Moment bounds for two spin-3/2 ions joined by a ligand at 105°

The cluster has eight orbitals and 10 electrons, with model parameters in eV:
- ions A and B: orbitals d₁, d₂ and d₃ at ε = −4.8; U = 4, J = 0.8
- ligand L: orbitals x and y at ε = −6; U = 3, J = 0.6
Each atom has Σ εᵢnᵢ + U Σ nᵢ↑nᵢ↓, plus Kanamori's (U − 5J/2)nᵢnⱼ − 2J Sᵢ·Sⱼ + J(c†ᵢ↑c†ᵢ↓cⱼ↓cⱼ↑ + h.c.) for each pair of its orbitals. The hopping −t Σσ (c†ᵢσ cⱼσ + h.c.) has t = 0.95 for A(d₁)–L(x); t = −0.95 for B(d₁)–L(x); t = 0.73 for A(d₁)–L(y) and B(d₁)–L(y).

E(S) is this finite model's lowest energy with total spin S, measured from −31.2 eV, the rounded minimum without hopping. Do high-degree operators on single atoms or bilinears between atoms give the better lower bound?

Bounds are rounded outwards (lower ones down, upper ones up). Gaps and percentages come from the printed numbers, and those marked ≤ are rounded up.

Writing n(s) for n electrons with spin s, the interacting atoms have these lowest energies at and near their fillings:
- A and B: 2(0) at −6.4; 2(1) at −8; 3(1/2) at −7.2; 3(3/2) at −9.6; 4(0) at −4; 4(1) at −5.6
- L: 2(0) at −9.6; 2(1) at −10.8; 3(1/2) at −12; 4(0) at −12

Without hopping, a lowest state has 3(3/2) on A, 4(0) on L and 3(3/2) on B, at −9.6 − 12 − 9.6. With it, numerical eigenvectors give E(0) ≤ −0.65844, E(1) ≤ −0.65789, E(2) ≤ −0.65679 and E(3) ≤ −0.6551. For certified lower bounds we minimize ⟨H⟩ over symmetric moments that make ⟨X†Y⟩ positive semidefinite for X and Y in one list for the whole cluster, in a state annihilated by Σnᵢ − 10, by the total Sᶻ − S and S⁺, and by operators that lead to an impossible sector. The list always has 1, c, c† and the bilinears within each atom.

One route adds the bilinears between atoms, which gives the D, Q and G conditions. The other makes each interacting atom's density matrix positive, and adds the spin-½ parts of its cubic operators c†cc and quintic ones c†c†ccc, with adjoints, in which just one orbital, a hopping one, appears an odd number of times. For example, with A's orbitals numbered in order, the commutator of c₁↑ with that atom's energy is −4.8c₁↑ + 4n₁↓c₁↑ + 1.6n₂↑c₁↑ + 2.4n₂↓c₁↑ − 0.8S⁻₂c₁↓ + 0.8c†₁↓c₂↓c₂↑ + 1.6n₃↑c₁↑ + 2.4n₃↓c₁↑ − 0.8S⁻₃c₁↓ + 0.8c†₁↓c₃↓c₃↑. Spin dressing adds Sᶻc↑ + S⁻c↓, with an ion's spin and another atom's hopping electron.

constraints | moments for each S | seconds | E(0) ≥ | E(1) ≥ | E(2) ≥ | gap/|E(0)|
atomic density matrices | 125, 249, 249 | 0.9 | −0.867 | −0.835 | −0.768 | 32%
those + cubic | 245, 489, 489 | 2.0 | −0.6952 | −0.6919 | −0.6791 | 5.6%
those + cubic + quintic | 885, 1769, 1769 | 23 | −0.6922 | −0.6901 | −0.6778 | 5.1%
DQG | 159, 364, 364 | 1.1 | −0.65874 | −0.65817 | −0.65683 | 0.046%
DQG + atomic density matrices | 201, 447, 447 | 2.6 | −0.65869 | −0.65815 | −0.65683 | 0.038%
both routes | 921, 1887, 1887 | 28 | −0.65856 | −0.65809 | −0.65681 | 0.018%
both + spin dressing | 1124, 2343, 2343 | 50 | −0.65850 | −0.65798 | −0.65681 | ≤0.01%

For the singlet, which hopping takes down to −0.658 eV, DQG ends within 0.3 meV, while the atomic route leaves 33.76 meV. The trial states put the triplet 0.55 meV above the singlet, and the table proves at least 0.46 meV. These are some uncertified optimal moments for S = 0, each rounded on its own, where a hop is Σσ (c†c + h.c.).

mean of | first row | with cubic | DQG | last row | trial state, symmetrized
electrons in A(d₁) | 1.000 | 1.033 | 1.069 | 1.069 | 1.069
electrons in A(d₂) | 1.050 | 1.024 | 1.000 | 1.000 | 1.000
electrons in L(x) | 1.812 | 1.898 | 1.910 | 1.910 | 1.910
electrons in L(y) | 1.988 | 1.942 | 1.952 | 1.952 | 1.952
electrons in B(d₁) | 1.000 | 1.033 | 1.069 | 1.069 | 1.069
electrons in B(d₂) | 1.050 | 1.024 | 1.000 | 1.000 | 1.000
spin squared on A | 3.574 | 3.607 | 3.628 | 3.628 | 3.629
spin squared on B | 3.574 | 3.607 | 3.628 | 3.628 | 3.629
hop A(d₁)–L(x) | 0.826 | 0.453 | 0.418 | 0.417 | 0.417
hop A(d₁)–L(y) | 0.069 | 0.330 | 0.292 | 0.292 | 0.292
hop L(x)–B(d₁) | −0.826 | −0.453 | −0.418 | −0.417 | −0.417
hop L(y)–B(d₁) | 0.069 | 0.330 | 0.292 | 0.292 | 0.292
spin product of A and B | −3.499 | −3.547 | −3.578 | −3.578 | −3.578

Scaling every hopping changes the comparison as follows.

S | factor | E(S) ≤ | with cubic | gap | DQG | gap
0 | 0.25 | −0.044577 | −0.04478 | 0.46% | −0.044581 | ≤0.01%
0 | 0.5 | −0.17515 | −0.1781 | 1.7% | −0.17518 | ≤0.02%
0 | 2 | −2.2258 | −2.504 | 12% | −2.2287 | 0.13%
0 | 4 | −8.1481 | −8.444 | 3.6% | −8.288 | 1.7%
1 | 0.25 | −0.044575 | −0.04476 | 0.42% | −0.044578 | ≤0.01%
1 | 0.5 | −0.17511 | −0.1779 | 1.6% | −0.17514 | ≤0.02%
1 | 2 | −2.2203 | −2.486 | 12% | −2.2228 | 0.11%
1 | 4 | −8.1498 | −8.391 | 3.0% | −8.2221 | 0.89%
2 | 0.25 | −0.044569 | −0.04470 | 0.29% | −0.044571 | ≤0.01%
2 | 0.5 | −0.17502 | −0.1770 | 1.1% | −0.17504 | ≤0.02%
2 | 2 | −2.20901 | −2.383 | 7.9% | −2.20934 | 0.015%
2 | 4 | −7.4745 | −7.774 | 4.0% | −7.4949 | 0.27%